Cutting the cation of bicyclo[6.2.0]decapentaene into fragments: lower bounds in the Hubbard model

The neutral parent is C₁₀H₈, with the SMILES C1=CC=CC2=C(C=C1)C=C2. Its 10 carbons, numbered in that order, have one π orbital each, and the 11 bonds are 1–2–…–8, 9–10, 1–8, 5–10 and 6–9. The Hamiltonian is H = −t Σ hᵢⱼ + U Σ nᵢ↑nᵢ↓, where hᵢⱼ = Σσ (c†ᵢσ cⱼσ + h.c.) hops along a bond. Here t = 1 and U = 3, so energies are in units of t.

We bound E₀, the lowest energy of this finite lattice model with nine π electrons, using interacting pieces of at most six atoms.

Bounds are rounded outwards (lower ones down, upper ones up), unless marked “about”. Gaps and percentages come from the printed numbers.

From above, the best determinant found gives −6.848 and a Lanczos vector of spin 1/2 over 52,920 determinants gives E₀ ≤ −8.002, with a hopping energy of −11.2. For a lower bound, put xᵢ = nᵢ − 1 and qᵢ = xᵢ²/2. Since Σxᵢ = −1, the on-site terms equal 3Σqᵢ − 1.5, and any multiple μ(Σxᵢ + 1) can be subtracted. If H is cut into pieces, E₀ is at least the sum of their lowest eigenvalues, each taken over all electron numbers N and spins S (Anderson's bound).

Start with the stars (an atom and its neighbours). Each term is shared equally among those of the 10 pieces that contain it. Here μ = −0.6, which leaves a constant of −0.9. Like pieces share a row.

piece | how many | N, S | energy ≥
−0.5(h₁₂ + h₂₃) + q₁ + q₂ + q₃ + 0.2(x₁ + x₂ + x₃) | 4 | 3, 1/2 | −0.911
−0.5(h₃₄ + h₄₅) + q₃ + q₄ + 0.75q₅ + 0.2(x₃ + x₄) + 0.15x₅ | 4 | 3, 1/2 | −0.940
−0.5(h₄₅ + h₅₆ + h₅,₁₀) + q₄ + q₁₀ + 0.75(q₅ + q₆) + 0.2(x₄ + x₁₀) + 0.15(x₅ + x₆) | 2 | 4, 1 | −1.244

So E₀ ≥ −0.9 − 4×0.911 − 4×0.940 − 2×1.244 = −10.792. The pieces' ground states disagree: ⟨h₄₅⟩ is 1.07 in {4, 5, 6, 10} but 1.37 in {3, 4, 5} (the symmetry-averaged trial state has 1.16), and ⟨q₅⟩ is 0.105 in {5, 6, 7, 9} but 0.199 in {4, 5, 6, 10} (the trial state has 0.167). Moving a little of a term to the piece where it contributes the higher energy raises the sum.

The next table tunes the shares, then adds a free-electron piece that spans the whole graph (its minimum is −Σ|one-electron levels|), and then lets overlapping pieces trade terms Sᵢ·Sⱼ, xᵢxⱼ and longer hops that cancel in the sum. Each entry has its own tuned μ. A piece that lies inside a larger one is dropped. A linking piece is a bond that those rings miss, with its neighbours if that makes at most six.

pieces | how many | atoms in each | equal | tuned | free piece | trades | gap/hopping energy | seconds
bonds | 11 | 2 | −15.07 | −14.99 | −11.26 | −11.26 | 29% | 1.5
stars | 10 | 3–4 | −10.59 | −10.12 | −9.92 | −9.60 | 14% | 1.4
connected triples | 14 | 3 | −11.26 | −10.88 | −10.12 | −9.83 | 16% | 2.4
squares with linking pieces | 8 | 4–5 | −10.15 | −9.17 | −9.17 | −8.86 | 7.7% | 3.1
connected sets of four | 17 | 4 | −10.86 | −9.22 | −9.22 | −8.97 | 8.6% | 7.9
bonds with all their neighbours | 8 | 4–6 | −10.12 | −8.91 | −8.91 | −8.70 | 6.2% | 10

For the bonds with all their neighbours, the three steps remove 57%, 0% and 10% of the equal shares' gap. Without the free piece, the tuned bonds do worse than simply dropping U, which gives about −12.58.

Here is a whole certificate on the bonds with all their neighbours, with the shares from the column “tuned” rounded. Here μ = −0.85, which leaves a constant of −0.65. Two pieces are left with no terms. Copies are images under the symmetry (1↔2, 3↔8, 4↔7, 5↔6, 9↔10). A piece's slack is its mean in the symmetry-averaged trial state less its bound.

piece | copies | N, S | energy ≥ | slack
−0.1h₁₂ − 0.15h₂₃ − 0.05h₃₄ + 0.1(q₁ + q₄) + 0.35(q₂ + q₃) + 0.05(x₁ + x₄) + 0.1(x₂ + x₃) | 2 | 3, 1/2 | −0.267 | 0.047
−0.8h₁₂ − 0.45(h₁₈ + h₂₃) + 2.05(q₁ + q₂) + 0.45(q₃ + q₈) + 0.5(x₁ + x₂) + 0.2(x₃ + x₈) | 1 | 4, 0 | −1.427 | 0.180
−0.4h₁₈ − 0.55h₆₇ − 0.95h₇₈ + 0.5(q₁ + q₆) + 2.35q₇ + 2.2q₈ + 0.2x₁ + 0.25x₆ + 0.5x₇ + 0.55x₈ | 2 | 3, 1/2 | −1.608 | 0.232
−0.45(h₄₅ + h₆₇) − (h₅₆ + h₅,₁₀ + h₆₉ + h₉,₁₀) + 0.55(q₄ + q₇) + 2.5(q₅ + q₆) + 3(q₉ + q₁₀) + 0.3(x₄ + x₇) + 0.6(x₅ + x₆) + 0.85(x₉ + x₁₀) | 1 | 5, 1/2 | −3.139 | 0.226

So E₀ ≥ −0.65 − 2×0.267 − 1.427 − 2×1.608 − 3.139 = −8.966. The slacks of all copies add up to 0.964, which is this certificate's gap, and 48% of that lies in the piece on {1, 6, 7, 8} and its image. The best entry in the table of all the cuts gives −8.70 ≤ E₀ ≤ −8.002.